Anharmonic zero-point energy of ClBO

In dimensionless normal coordinates q ∈ ℝ⁴, without rotational and Coriolis terms, model ClBO by H = Σωᵢ(pᵢ² + qᵢ²)/2 + V₃ + V₄ + 0.5Σqᵢ⁶, with pᵢ = −i∂ᵢ. In cm⁻¹, ω₁ = 2006 (B–O stretch), ω₂ = 687 (B–Cl stretch), ω₃ = 415 (bend) and ω₄ = 415 (bend), and

V₃ = −88(q₁³ + q₁²q₂) + 37q₁q₂² + 137(q₁q₃² + q₁q₄²) − 26q₂³ + 46(q₂q₃² + q₂q₄²),
V₄ = 6.7q₁⁴ + 5.2q₁²q₂² − 34(q₁²q₃² + q₁²q₄²) + 1.4q₂⁴ − 4.6(q₂²q₃² + q₂²q₄²) + 6.4(q₃⁴ + q₄⁴) + 13q₃²q₄².

These are the leading terms, rounded, of a fit to B3LYP/def2-TZVPP gradients, and the sextic wall is added by hand. Bound the lowest eigenvalue E. All claims are about this model, not about experiment.

Bounds, including any figure marked "at least", are rounded outwards (lower ones down, upper ones up), and the threshold for t is rounded up. Widths and percentages come from the printed numbers.

The wall is needed. Without it, the potential along q = t(−1, 0, 1, 0) is 1210.5t² − 49t³ − 20.9t⁴, negative beyond t = 6.53, so a wave packet moved out there has arbitrarily low energy.

The harmonic ground state has energy 1761.5, plus ¾(6.7 + 1.4 + 12.8) + ¼(5.2 − 68 − 9.2 + 13) = 0.925 from V₄ and 3.75 from the wall. So E ≤ 1766.175. At second order, V₃'s mean slopes lower this by 23.5²/4012 + 37²/1374 = 1.134, and its three-quantum states by 5.731 (1.655 from q₁q₃²). The result, 1759.310, is no bound.

For polynomials Wᵢ(q), ‖(∂ᵢ + Wᵢ)ψ‖² ≥ 0 says that pᵢ² ≥ ∂ᵢWᵢ − Wᵢ². So E ≥ L if the potential plus Σωᵢ(∂ᵢWᵢ − Wᵢ²)/2 − L is a sum of squares. A semidefinite program finds W and Gram matrices of sizes 16, 8, 8 and 3, which are then made exact and checked. The slack is the distance from L to the best upper bound, 1759.06, relative to the 7.12 by which the harmonic state lies above that.

terms in Wᵢ | coefficients | L | slack | time
linear | 8 | 1053.5 | 9910% | 100 ms
linear, and qᵢ², qᵢ³ | 14 | 1532.4 | 3180% | 100 ms
any quadratic (without qᵢ³) | 22 | 1578.6 | 2530% | 100 ms
cubic in qᵢ and one other mode | 42 | 1757.0 | 29% | 100 ms
any cubic | 48 | 1757.1 | 28% | 200 ms

Ritz's method gives E ≤ 1764.87 with up to 2 quanta (15 states), 1759.11 with up to 4 quanta (70 states), 1759.07 with up to 6 quanta (210 states) and 1759.06 with up to 14 quanta (3060 states).

The last certificate's largest terms are

W₁ ≈ 0.997q₁ + 0.046q₃² + 0.046q₄² − 0.043q₁² − 0.041q₁q₂
W₂ ≈ 1.007q₂ − 0.063 − 0.037q₂² + 0.032q₃² + 0.032q₄²
W₃ ≈ 0.996q₃ + 0.111q₁q₃ + 0.055q₂q₃ − 0.027q₁²q₃ + 0.013q₃³
W₄ ≈ 0.996q₄ + 0.111q₁q₄ + 0.055q₂q₄ − 0.027q₁²q₄ + 0.013q₄³

To first order, 137q₁q₃² calls for 2·137/2836 = 0.097 as the coefficient of q₁q₃ in W₃; the optimum has 0.11. The dual program is a relaxation: it minimizes the energy over moments of q that obey just these inequalities. The next table gives the fall in L when one Wᵢ alone is kept linear, and uncertified moments for linear W / cubic W / the best Ritz state.

mode | loss | ⟨q⟩ | ⟨q²⟩ | ⟨q⁴⟩
1 (2006) | 300 | −0.154 / −0.013 / −0.013 | 0.919 / 0.509 / 0.507 | 15.87 / 0.79 / 0.77
2 (687) | 19 | 0.0004 / 0.054 / 0.053 | 0.568 / 0.507 / 0.504 | 6.24 / 0.77 / 0.76
3 (415) | 1.8 | 0 | 1.030 / 0.501 / 0.497 | 19.64 / 0.78 / 0.74
4 (415) | 1.8 | 0 | 1.030 / 0.501 / 0.497 | 19.64 / 0.78 / 0.74

Of the first row's slack, the second row (one-mode terms) removes 68%, and the fourth (those and pairs of modes) 99.71%. For this model of ClBO, 1757.1 ≤ E ≤ 1759.06, a width of 0.11% of E. The harmonic value 1761.5 is too high by at least 2.4, and the second-order one is too high by at least 0.25. With the wall raised from 0.5, the same methods give [1761.8, 1766.3] (width 4.5) at 1.5 and [1776, 1789] (width 13) at 5.

Gaps and ratios use the printed bounds unless stated. Intermediate decimals and uncertified values are each rounded from full precision. The final lower bound is the row 'any cubic', and needs its whole certificate, not just the terms printed.